A quantum dot of 22 unit cubes in three layers

Layer 1:
A · · ·
B C D E
F G H I
J K L ·

Layer 2:
· · · ·
M N O ·
P Q R ·
· · · ·

Layer 3:
· · · ·
S T · ·
U V · ·
· · · ·

Layers are stacked along z, with x to the right and y up the page. Bound the lowest eigenvalue λ of the continuum −∇² in the union of A to V, with ψ = 0 on its surface. Where is the coarse lower bound's slack?

Bounds are rounded outwards (lower ones down, upper ones up). Gaps come from the printed bounds.

Enlarging the dot lowers λ, so the enclosing 4×4×3 box gives λ ≥ π²(1/16 + 1/16 + 1/9) ≥ 2.330. The ball of the same volume 22, with a radius just under 1.7383, lies lower too (Faber–Krahn), so λ ≥ π²/1.7383² ≥ 3.266. Along a wall-to-wall chord of length ℓ, the kinetic energy is at least π²/ℓ² per unit probability. Summed over the axis-parallel chords through a point, 1/ℓ² is 1/16 + 1/16 + 1/9 = 17/72 in B and F; 1/16 + 1/9 + 1/9 = 41/144 in C and G; 1/16 + 1/9 + 1/4 = 61/144 in D and H; 1/9 + 1/9 + 1/4 = 17/36 in M, N, P and Q; 1/9 + 1/4 + 1/4 = 11/18 in O, R, S, T, U and V; 1/16 + 1/9 + 1 = 169/144 in J; and no less in A, E, I, K and L. So λ ≥ 17π²/72 ≥ 2.330.

A plane section, which costs at least its own lowest level (certified separately), can replace two of the chords. Each cube then pays for its section and for the chord normal to it.

normal | sections and their lower bounds | a cheapest cube | λ ≥
x | ABFJMPSU 3.39; CGKNQTV 3.47; DHLOR 4.69; EI 12.33 | B: 3.39 + π²/16 | 4.00
y | BCDEMNOST, FGHIPQRUV 2.69; JKL 10.96; A 19.73 | B: 2.69 + π²/16 | 3.30
z | ABCDEFGHIJKL 1.92; MNOPQR 3.56; STUV 4.93 | B: 1.92 + π²/9 | 3.01

The inscribed 3×2×2 box BCDFGHMNOPQR gives λ ≤ 11π²/18 ≤ 6.032. A better trial state mixes the normalized ground states of four boxes, each extended by zero: u₁ on BCDFGHMNOPQR (3×2×2, level 6.032), u₂ on BCFGMNPQSTUV (2×2×3, level 6.032), u₃ on BCDFGHJKL (3×3×1, level 12.07) and u₄ on BCDEFGHI (4×2×1, level 12.96). Where they overlap, (∫uᵢuⱼ, ∫∇uᵢ·∇uⱼ) is (0.656, 3.06) for u₁u₂; (0.486, 2.27) for u₁u₃; (0.535, 2.96) for u₁u₄; (0.235, 0.774) for u₂u₃; (0.215, 0.898) for u₂u₄; (0.723, 8.36) for u₃u₄. These are rounded to the safe side, and ψ = 10u₁ + 10u₂ + 2u₃ − u₄ has ∫ψ² ≥ 347.148 and ∫|∇ψ|² ≤ 1890.8, so λ ≤ 5.447.

Hersch's method gives each shared face its own number p, and adds p∫ψ² over that face to the energy on one side and −p∫ψ² on the other, which changes nothing in total. Each cube then separates into intervals with these Robin coefficients at their ends (∞ at walls), and λ is at least the lowest cube's level. The table gives each interval's two coefficients and its ground state, with rounded constants and coordinates measured within the cube, and adds up the exact levels, each rounded down.

cube | x ends: ground state | y | z | level ≥
A | (∞, ∞): sin(πx) | (−3.8, ∞): sinh(3.80(1−y)) | (∞, ∞): sin(πz) | 9.86 − 14.42 + 9.86 = 5.30
B | (∞, −0.3): sin(1.35x) | (−0.1, 3.8): sin(1.18(1−y) + 0.30) | (∞, −0.4): sin(1.26z) | 1.82 + 1.40 + 1.59 = 4.81
C | (0.3, 0.5): cos(0.861x − 0.34) | (−0.1, ∞): sin(1.50(1−y)) | (∞, −0.3): sin(1.35z) | 0.74 + 2.26 + 1.82 = 4.82
D | (−0.5, 2.6): sin(0.681(1−x) + 0.26) | (−0.1, ∞): sin(1.50(1−y)) | (∞, −0.2): sin(1.43z) | 0.46 + 2.26 + 2.05 = 4.77
E | (−2.6, ∞): sinh(2.57(1−x)) | (−0.3, ∞): sin(1.35(1−y)) | (∞, ∞): sin(πz) | −6.61 + 1.82 + 9.86 = 5.07
F | (∞, −0.6): sin(1.05x) | (2.5, 0.1): sin(1.20y + 0.45) | (∞, −0.1): sin(1.50z) | 1.10 + 1.45 + 2.26 = 4.81
G | (0.6, 0.6): cos(1.04x − 0.52) | (2.4, 0.1): sin(1.19y + 0.46) | (∞, −0.1): sin(1.50z) | 1.08 + 1.42 + 2.26 = 4.76
H | (−0.6, 2.8): sin(0.545(1−x) + 0.19) | (2.6, 0.1): sin(1.22y + 0.44) | (∞, 0.3): sin(1.74z) | 0.29 + 1.47 + 3.03 = 4.79
I | (−2.8, ∞): sinh(2.78(1−x)) | (∞, 0.3): sin(1.74y) | (∞, ∞): sin(πz) | −7.72 + 3.03 + 9.86 = 5.17
J | (∞, −0.6): sin(1.05x) | (∞, −2.5): sinh(2.46y) | (∞, ∞): sin(πz) | 1.10 − 6.08 + 9.86 = 4.88
K | (0.6, 0.4): cos(0.956x − 0.56) | (∞, −2.4): sinh(2.36y) | (∞, ∞): sin(πz) | 0.91 − 5.56 + 9.86 = 5.21
L | (−0.4, ∞): sin(1.26(1−x)) | (∞, −2.6): sinh(2.57y) | (∞, ∞): sin(πz) | 1.59 − 6.61 + 9.86 = 4.84
M | (∞, −0.4): sin(1.26x) | (−0.1, ∞): sin(1.50(1−y)) | (0.4, 0.7): cos(0.995z − 0.38) | 1.59 + 2.26 + 0.99 = 4.84
N | (0.4, 1.1): cos(1.12x − 0.34) | (−0.1, ∞): sin(1.50(1−y)) | (0.3, 1.3): cos(1.12z − 0.26) | 1.25 + 2.26 + 1.25 = 4.76
O | (−1.1, ∞): sinh(0.553(1−x)) | (−0.1, ∞): sin(1.50(1−y)) | (0.2, ∞): sin(1.69(1−z)) | −0.31 + 2.26 + 2.85 = 4.80
P | (∞, −0.4): sin(1.26x) | (∞, 0.1): sin(1.63y) | (0.1, 0.7): cos(0.825z − 0.12) | 1.59 + 2.66 + 0.67 = 4.92
Q | (0.4, 0.9): cos(1.06x − 0.36) | (∞, 0.1): sin(1.63y) | (0.1, 1.2): cos(0.985z − 0.10) | 1.12 + 2.66 + 0.96 = 4.74
R | (−0.9, ∞): sin(0.542(1−x)) | (∞, 0.1): sin(1.63y) | (−0.3, ∞): sin(1.35(1−z)) | 0.29 + 2.66 + 1.82 = 4.77
S | (∞, −0.4): sin(1.26x) | (0, ∞): cos(πy/2) | (−0.7, ∞): sin(0.921(1−z)) | 1.59 + 2.46 + 0.84 = 4.89
T | (0.4, ∞): sin(1.79(1−x)) | (0.1, ∞): sin(1.63(1−y)) | (−1.3, ∞): sinh(0.978(1−z)) | 3.20 + 2.66 − 0.96 = 4.90
U | (∞, −0.4): sin(1.26x) | (∞, 0): sin(πy/2) | (−0.7, ∞): sin(0.921(1−z)) | 1.59 + 2.46 + 0.84 = 4.89
V | (0.4, ∞): sin(1.79(1−x)) | (∞, −0.1): sin(1.50y) | (−1.2, ∞): sinh(0.790(1−z)) | 3.20 + 2.26 − 0.63 = 4.83

Hence λ ≥ 4.74, set by Q, which beats the planes' 4.00. Subdividing tightens this. Each row below uses the optimal p on its grid for the lower bound, and Rayleigh–Ritz with piecewise triquadratic functions for the upper one. Graded parts grow as 1:3:5 from both ends.

parts per side | numbers p | functions | lower | upper | gap/upper | time
1 | 37 | 81 | 4.81 | 5.10 | 5.7% | 10 ms
2 equal | 412 | 987 | 4.90 | 5.05 | 3.0% | 90 ms
4 equal | 3760 | 9495 | 4.969 | 5.034 | 1.3% | 1.6 s
4 graded | 3760 | 9495 | 4.983 | 5.030 | 0.93% | 1.8 s
6 graded | 13212 | 33971 | 5.003 | 5.028 | 0.50% | 19 s

With undivided cubes, the best p makes all 22 levels equal, and their Lagrange multipliers act as probabilities. On the best trial state the 22 inequalities have a total slack of 5.028 − 4.81 ≈ 0.22. The shares, uncertified, are:

cube | multiplier | trial probability | slack
Q | 18.0% | 17.8% | 19.4%
N | 16.7% | 16.8% | 17.6%
G | 11.3% | 11.1% | 18.6%
C | 7.8% | 8.8% | 0.5%
P | 7.3% | 8.1% | 0.9%
M | 7.0% | 7.8% | 0.4%
F | 3.7% | 4.0% | 6.9%
H | 4.6% | 3.6% | 9.1%
B | 3.1% | 3.5% | 5.9%
R | 3.9% | 3.3% | 4.1%
O | 3.4% | 3.1% | 2.8%
D | 3.1% | 2.8% | 3.5%
V, T (each) | 2.6% | 2.5% | 2.4%
U | 1.8% | 1.9% | 0.2%
S | 1.8% | 1.8% | 0.2%
K | 0.6% | 0.3% | 2.1%
J | 0.2% | 0.1% | 0.8%
L | 0.2% | 0.1% | 0.7%
A | 0.1% | <0.1% | 0.7%
the other two together | 0.2% | 0.1% | 0.8%